A dilute three-dimensional Bose gas with a hard core and four repulsive steps

Spinless bosons fill space, with ħ = mass = 1 and a pair potential v(r) that is infinite for r < 0.1, 100 up to r = 0.4, 36 up to r = 0.8, 9 up to r = 0.9, 1 up to r = 1 and 0 beyond. We bound the ground-state energy per particle, e, in the thermodynamic limit, at the densities n = 0.0001, n = 2×10⁻⁷, n = 10⁻¹¹ and n = 2×10⁻¹³.

Bounds on e are rounded outwards (lower ones down, upper ones up), and the gaps between them come from the printed numbers. Each k² is rounded down.

Solve ∇²f = vf outwards, with sinh(κr)/r and cosh(κr)/r, κ = √v: κ = 10 gives f′/f = 7.550 at r = 0.4, κ = 6 gives f′/f = 4.775 at r = 0.8, κ = 3 gives f′/f = 3.241 at r = 0.9 and κ = 1 gives f′/f = 2.10514 at r = 1. Matching 1 − a/r gives the scattering length a = 2.10514/3.10514 = 0.6780. Energies marked * are in units of the dilute limit, 2πna.

Dyson's lemma. If −∇²f + vf = k²f has f > 0 and f′ ≥ 0 up to R, then integrating along rays in the other particles' Voronoi cells gives H ≥ k²X/2, where X counts the particles with a neighbour within R. The others form a packing, so their share is at most √2/(nR³) (Hales), and e ≥ k²(1 − share)/2.

From above, take such an f with f′(b) just above 0, scaled to 1 from b on. Its product over pairs has e = (n/2)∫g(v − ½∇²ln f) (Jackson–Feenberg). The bracket is nonnegative, and as f ≤ 1 the pair distribution obeys g ≤ f²/(1 − h)², with h = n∫(1 − f²). So e ≤ e₂/(1 − h)², where e₂ = (n/2)∫(f′² + vf²).

Quantity | n = 0.0001 | n = 2×10⁻⁷ | n = 10⁻¹¹ | n = 2×10⁻¹³
na³ | 0.0000312 | 6.23×10⁻⁸ | 3.12×10⁻¹² | 6.23×10⁻¹⁴
R | 30 | 230 | 7000 | 26000
k² | 0.0000784 | 1.68×10⁻⁷ | 5.93×10⁻¹² | 1.15×10⁻¹³
packed share | 0.524 | 0.5812 | 0.412 | 0.402
e* ≥ | 0.0438 | 0.0412 | 0.0409 | 0.0403
b | 10 | 80 | 2000 | 8000
h | 0.0177 | 0.00219 | 0.0000682 | 0.0000218
e₂* | 1.0873 | 1.01026 | 1.0004 | 1.0001
e* ≤ | 1.1269 | 1.0147 | 1.0006 | 1.0002

Cells (Lieb–Yngvason). In Neumann cells of side ℓ, keep a share η of the kinetic energy, with gap Δ = ηπ²/(2ℓ²), and turn the rest into UX, with U = (1 − η)k²/2. In the constant state |0⟩ of p particles, let q be the chance that a pair is within R, and q₀ ≤ 1 its value without walls. Then ⟨X⟩ ≥ x = p(q/q₀)(1 − (1 − q₀)^(p−1)), and counting pairs gives ⟨X²⟩/⟨X⟩ ≤ w = min(p, p(p − 1)q[2 + (p − 2)(4q₀ + (p − 3)q)]/x). Since X ≥ X|0⟩⟨0|X/⟨X⟩, the cell's energy Eₚ is at least the smaller root of E² − (Δ + Uw)E + ΔUx, and E₁ = 0. If Eₚ ≥ μp − c up to a p at which Eₚ ≥ μp, superadditivity extends that to all p, and e ≥ μ − c/(nℓ³). The tables show a few p, and their x, w and Eₚ* use unrounded inputs.

n = 0.0001: ℓ = 28, R = 11, k² = 0.00171 and η = 0.37 give Δ* = 5.47, U* = 1.26 and q = 0.1561. Take μ* = 0.2864.
p | 2 | 4 | 6
x | 0.3122 | 1.438 | 2.835
w | 2.000 | 4.000 | 6.000
Eₚ* | 0.2797 | 1.049 | 1.731
Eₚ* − μ*p | −0.2931 | −0.0966 | 0.0126
The worst of all p ≤ 6 is p = 2, so e* ≥ 0.2864 − 0.2931/2.1952, which certifies 0.152.

n = 2×10⁻⁷: ℓ = 270, R = 73, k² = 0.00000531 and η = 0.3 give Δ* = 23.8, U* = 2.18 and q = 0.05985. Take μ* = 0.5458.
p | 2 | 4 | 10 | 16
x | 0.1197 | 0.6604 | 3.908 | 8.403
w | 2.000 | 3.026 | 10.00 | 16.00
Eₚ* | 0.2225 | 1.174 | 4.999 | 8.739
Eₚ* − μ*p | −0.8691 | −1.0092 | −0.459 | 0.0062
The worst of all p ≤ 16 is p = 4, so e* ≥ 0.5458 − 1.0092/3.9366, which certifies 0.289.

n = 10⁻¹¹: ℓ = 11000, R = 1400, k² = 7.41×10⁻¹⁰ and η = 0.14 give Δ* = 134, U* = 7.48 and q = 0.007452. Take μ* = 1.155.
p | 2 | 6 | 13 | 27 | 40
x | 0.01490 | 0.2197 | 1.109 | 4.704 | 9.906
w | 2.000 | 2.266 | 3.355 | 8.157 | 16.18
Eₚ* | 0.1004 | 1.473 | 7.323 | 28.28 | 47.95
Eₚ* − μ*p | −2.2096 | −5.457 | −7.692 | −2.905 | 1.75
The worst of all p ≤ 40 is p = 13, so e* ≥ 1.155 − 7.692/13.31, which certifies 0.577.

n = 2×10⁻¹³: ℓ = 49000, R = 4700, k² = 1.95×10⁻¹¹ and η = 0.099 give Δ* = 239, U* = 10.3 and q = 0.003311. Take μ* = 1.315.
p | 2 | 12 | 24 | 48 | 71
x | 0.006621 | 0.4290 | 1.755 | 6.867 | 14.52
w | 2.000 | 2.491 | 4.014 | 10.37 | 21.02
Eₚ* | 0.06286 | 4.056 | 16.38 | 58.98 | 100.8
Eₚ* − μ*p | −2.56714 | −11.724 | −15.18 | −4.14 | 7.435
The worst of all p ≤ 71 is p = 24, so e* ≥ 1.315 − 15.18/23.5298, which certifies 0.669.

Result | n = 0.0001 | n = 2×10⁻⁷ | n = 10⁻¹¹ | n = 2×10⁻¹³
e* ≥, cells reoptimized for Temple's Ux(Δ − Uw)/(Δ − Ux) | 0.125 | 0.253 | 0.561 | 0.663
best gap/upper bound | 87% | 72% | 42% | 33%